Consistent marginals for the spin-(½, 3/2) XX bond-alternating chain with a staggered field along x

Each cell n ∈ ℤ has spins aₙ and bₙ of lengths ½ and 3/2 (ħ = 1), and

H = Σₙ [aˣₙbˣₙ + aʸₙbʸₙ + 2 (bˣₙaˣₙ₊₁ + bʸₙaʸₙ₊₁) + 0.5 aˣₙ − 0.5 bˣₙ].

Bound the ground-state energy per cell, e, by requiring a cluster's density matrix to look translation invariant.

Gaps and percentages come from the printed, rounded numbers, unless stated otherwise.

On the consecutive sites b₁, a₂, b₂, sharing each term equally among its copies gives

K = aˣ₂bˣ₂ + aʸ₂bʸ₂ + 2 (bˣ₁aˣ₂ + bʸ₁aʸ₂) + (1/2) aˣ₂ − (1/4) (bˣ₁ + bˣ₂),

whose translates add up to H. The lowest of the 32 levels of K is −3.4942. So e ≥ −3.4942 (bounds are verified and rounded outwards). Averaged over translations, the true state has the same reduced density matrix (marginal) on b₁ and b₂, and minimizing ⟨K⟩ under that condition raises the bound to −3.4754. To see what matters, each row below requires one more operator to have the same mean on all its copies in the cluster. Each was picked for its gain and simplicity, from up to 13 tried at that step.

operator | copies' means in the previous optimal density matrix | e ≥ | part of the full gain so far | lost if only this row is dropped (from unrounded values)
(bˣₙ)² | 2.11, 2.19 | −3.4764 | 95% | under 0.1%
(bᶻₙ)² | 0.671, 0.627 | −3.4760 | 97% | 4%
bˣₙ | 1.431, 1.433 | −3.4755 | 99.5% | 3%

The multipliers of these conditions add terms that cancel between translates. Rounded, they give the certificate

K′ = aˣ₂bˣ₂ + aʸ₂bʸ₂ + 2 (bˣ₁aˣ₂ + bʸ₁aʸ₂) + 0.5 aˣ₂ − 0.735 bˣ₁ + 0.235 bˣ₂ − 0.035 (bˣ₁)² + 0.035 (bˣ₂)² + 0.065 (bᶻ₁)² − 0.065 (bᶻ₂)².

The lowest of the 32 levels of K′ is −3.47641. So e ≥ −3.4765. The last row's −3.4755 uses the multipliers before rounding, and the full −3.4754 uses all the conditions, in separate certificates.

On a₁…b₂, equal shares give −3.5319, and equal marginals on a₁b₁ and a₂b₂ give −3.4622.

operator | copies' means in the previous optimal density matrix | e ≥ | part of the full gain so far | lost if only this row is dropped (from unrounded values)
(bˣₙ)² | 2.03, 2.23 | −3.4967 | 51% | 2%
aˣₙbˣₙ | −0.694, −0.625 | −3.4694 | 90% | 27%
aˣₙbˣₙ + aʸₙbʸₙ | −0.807, −0.750 | −3.4642 | 97% | 5%
bˣₙ | 1.419, 1.428 | −3.4628 | 99% | 2%

Rounded, the multipliers of these conditions give

K″ = 0.3 (aˣ₁bˣ₁ + aʸ₁bʸ₁) + 0.7 (aˣ₂bˣ₂ + aʸ₂bʸ₂) + 2 (bˣ₁aˣ₂ + bʸ₁aʸ₂) + 0.25 aˣ₁ + 0.25 aˣ₂ − 0.6 bˣ₁ + 0.1 bˣ₂ − 0.15 (bˣ₁)² + 0.15 (bˣ₂)² − 0.45 aˣ₁bˣ₁ + 0.45 aˣ₂bˣ₂.

The lowest of the 64 levels of K″ is −3.46311. So e ≥ −3.4632. The last row's −3.4628 uses the multipliers before rounding, and the full −3.4622 uses all the conditions, in separate certificates.

Matrix-product states of bond dimension χ give e ≤ −3.44739 (χ = 2) and −3.4484 (χ = 4 to 32). The best product state found has −3.2500, so the correlation energy is about 0.1984. The table's three lower bounds impose no condition, equal means for the terms of H, and equal marginals. The gap from the third to −3.4484 is given relative to the correlation energy.

best cluster tried of each length | states | no condition | terms of H | marginals | gap | time
b₁a₂b₂ | 32 | −3.4942 | −3.483 | −3.4754 | 14% | 0.02 s
a₁…b₂ | 64 | −3.5319 | −3.464 | −3.4622 | 7.0% | 0.05 s
b₁…b₃ | 256 | −3.472 | −3.4567 | −3.4512 | 1.4% | 2 s

Hence −3.4512 ≤ e ≤ −3.4484. The lower bound comes from the marginals on b₁…b₃, by a separate certificate that is not printed. On b₁…b₃, operators outside H close 66% of the gap left at −3.4567.

uncertified mean | optimum on 3 spins | on 5 | trial state
aˣₙbˣₙ + aʸₙbʸₙ | −0.802 | −0.765 | −0.760
bˣₙaˣₙ₊₁ + bʸₙaʸₙ₊₁ | −0.867 | −0.869 | −0.869
aˣₙ | −0.445 | −0.455 | −0.457
bˣₙ | 1.434 | 1.440 | 1.444
(bˣₙ)² | 2.136 | 2.142 | 2.150
(bᶻₙ)² | 0.668 | 0.688 | 0.690

The optimum has entropy 0.15 bits on b₁a₂b₂ but 0.30 on b₁, a drop that no translation-invariant state can have. On b₁…b₃ the drop is 0.15 bits.

With coefficient g on O = −aˣₙ + bˣₙ, equal marginals within b₁…b₃ and freshly optimized trial states with χ ≤ 16 give:

g | e ≥ | e ≤ | product state | gap | ⟨O⟩ at the optimum | in the trial state
−0.25 | −2.9839 | −2.9781 | −2.7500 | 2.5% | 1.833 | 1.855
−0.5 | −3.4512 | −3.4484 | −3.2500 | 1.4% | 1.895 | 1.901
−0.75 | −3.9287 | −3.9270 | −3.7500 | 0.96% | 1.922 | 1.925
−1 | −4.4115 | −4.4104 | −4.2500 | 0.69% | 1.939 | 1.940
−1.5 | −5.38614 | −5.38563 | −5.25000 | 0.38% | 1.958 | 1.959